The scattering length of the finite-range potential r(1 − r²)² in the s wave, bounded by its Born series

In the continuum in three dimensions, H = −∇² + g v(r) (ħ = 1, mass ½), with v(r) = r(1 − r²)² for r < 1 and v = 0 beyond. At zero energy and ℓ = 0 the radial function R approaches 1 − a/r. How tightly do N Born terms confine a at g = −14.6 and g = 50, and what changes with ℓ = 1?

Bounds are rounded outwards (lower ones down, upper ones up), as is the limit on the eigenvalues x, but coefficients in formulas go to the nearest. Percentages, except shares of μ, come from the printed numbers.

Expand R = Σ(−g)ⁿfₙ from the free solution f₀ = 1. Later orders are bounded and solve −fₙ₊₁″ − 2fₙ₊₁′/r = v fₙ with fₙ₊₁′(1) = −fₙ₊₁(1). Then a = m₀g − m₁g² + m₂g³ − …, with mₙ = fₙ₊₁(1).

v f₀ = r − 2r³ + r⁵
f₁ = 8/105 − r³/12 + r⁵/15 − r⁷/56
m₀ = 1/24 ≈ 0.04166667
v f₁ = 8r/105 − 16r³/105 − r⁴/12 + 8r⁵/105 + 7r⁶/30 − 197r⁸/840 + 43r¹⁰/420 − r¹²/56
f₂ = 431/88200 − 2r³/315 + 8r⁵/1575 + r⁶/504 − r⁷/735 − 7r⁸/2160 + 197r¹⁰/92400 − 43r¹²/65520 + r¹⁴/11760
m₁ = 346/135135 ≈ 0.002560403
m₂ = 36329/227026800, m₃ ≈ 0.00001001570, m₄ ≈ 6.269726×10⁻⁷, m₅ ≈ 3.924842×10⁻⁸

These are moments of a positive measure μ on the eigenvalues x of the Birman–Schwinger kernel K = √v (−∇²)⁻¹ √v, and a = ∫ g dμ/(1 + gx). Here Tr K = 8/105 ≈ 0.076190 and Tr K² = 1/252 ≈ 0.0039683, which exceeds each x², so 0 < x < 1/15.8. For g > −15.8, Jensen's inequality for dμ shows that (g/24)/(1 + 2768g/45045) is below a for repulsion and above it for attraction. For x dμ it gives a ≤ g/24 − (346g²/135135)/(1 + 36329g/581280). For (1 − 15.8x)dμ, whose mean is (m₁ − 15.8m₂)/(m₀ − 15.8m₁) = 36409/1376130, it gives a ≥ 0.00208310g/(1 + 36409g/1376130) + 0.0395836g/(1 + 5g/79). With m₀m₂ − m₁² ≈ 1.1187×10⁻⁷, m₀m₃ − m₁m₂ ≈ 7.6033×10⁻⁹ and m₁m₃ − m₂² ≈ 3.7580×10⁻¹¹, the two-point Gauss rule sharpens the first formula to (g/24 + 0.000271470g²)/(1 + 0.0679649g + 0.000335925g²). Decimals are shown rounded, while these formulas, the Born sums and the bounds use unrounded ones. The tables use such rules for N moments, fixing nodes at the ends of the range as needed (Radau, Lobatto), and gaps are relative to a as found by direct integration.

At g = −14.6 the sector has no bound state, since 14.6 < 15.8:
N | Born sum | lower | upper | gap
1 | −0.6083 | −8.01 | −0.60 | 107%
2 | −1.154 | −7.80 | −5.91 | 27%
3 | −1.652 | −7.66 | −6.843 | 12%
4 | −2.107 | −7.37 | −6.9400 | 6.2%
5 | −2.523 | −6.956 | −6.941227 | 0.21%
6 | −2.903 | −6.94165 | −6.94125972 | 0.0056%
Direct integration (uncertified) gives −6.94125996, so the four-term sum misses by 70% and the Gauss rule by 0.018%.

At g = 50 the series diverges, its radius being below m₀/m₁ ≈ 16.27:
N | Born sum | lower | upper | gap
1 | 2.083 | 0.500 | 2.09 | 301%
2 | −4.318 | 0.511 | 0.547 | 6.8%
3 | 15.68 | 0.5200 | 0.5316 | 2.2%
4 | −46.91 | 0.52729 | 0.5302 | 0.55%
5 | 149.0 | 0.527326 | 0.5274193 | 0.018%
6 | −464.2 | 0.52740940 | 0.5274167 | 0.0014%
Direct integration (uncertified) gives 0.52740961, so the upper bound has 96% of the slack at N = 4. The hard sphere's a ≤ 1 beats the upper bound up to N = 1.

With ℓ = 1, R approaches r − a/r², R/r = Σ(−g)ⁿfₙ, f₀ = 1 and −fₙ₊₁″ − 4fₙ₊₁′/r = v fₙ with fₙ₊₁′(1) = −3fₙ₊₁(1):
v f₀ = r − 2r³ + r⁵
f₁ = 8/315 − r³/18 + r⁵/20 − r⁷/70
m₀ = 1/180 ≈ 0.005555556
v f₁ = 8r/315 − 16r³/315 − r⁴/18 + 8r⁵/315 + 29r⁶/180 − 107r⁸/630 + 11r¹⁰/140 − r¹²/70
f₂ = 479/1058400 − 4r³/2835 + 2r⁵/1575 + r⁶/972 − 4r⁷/11025 − 29r⁸/15840 + 107r¹⁰/81900 − 11r¹²/25200 + r¹⁴/16660
m₁ = 1132/14768325 ≈ 0.00007665053
m₂ ≈ 1.160454×10⁻⁶, m₃ ≈ 1.788935×10⁻⁸
Now Tr K = 8/315 ≈ 0.025397 and Tr K² = 59/226800 ≈ 0.00026014, so 0 < x < 1/62. For g > −62, 0.00126089g/(1 + 0.00585442g) + 0.00429466g/(1 + g/62) ≤ a ≤ g/180 − (1132g²/14768325)/(1 + 0.0151395g). At g = −14.6 that is −0.102145 ≤ a ≤ −0.102086, around the integrated −0.10211169, a gap of 0.058% instead of 12%. The Gauss rule (g/180 + 0.0000247678g²)/(1 + 0.0182553g + 0.0000429886g²) gives a ≤ −0.10211140. Numerically, the largest x is 1/64.52 instead of 1/15.97, and its share of μ 86% instead of 98%.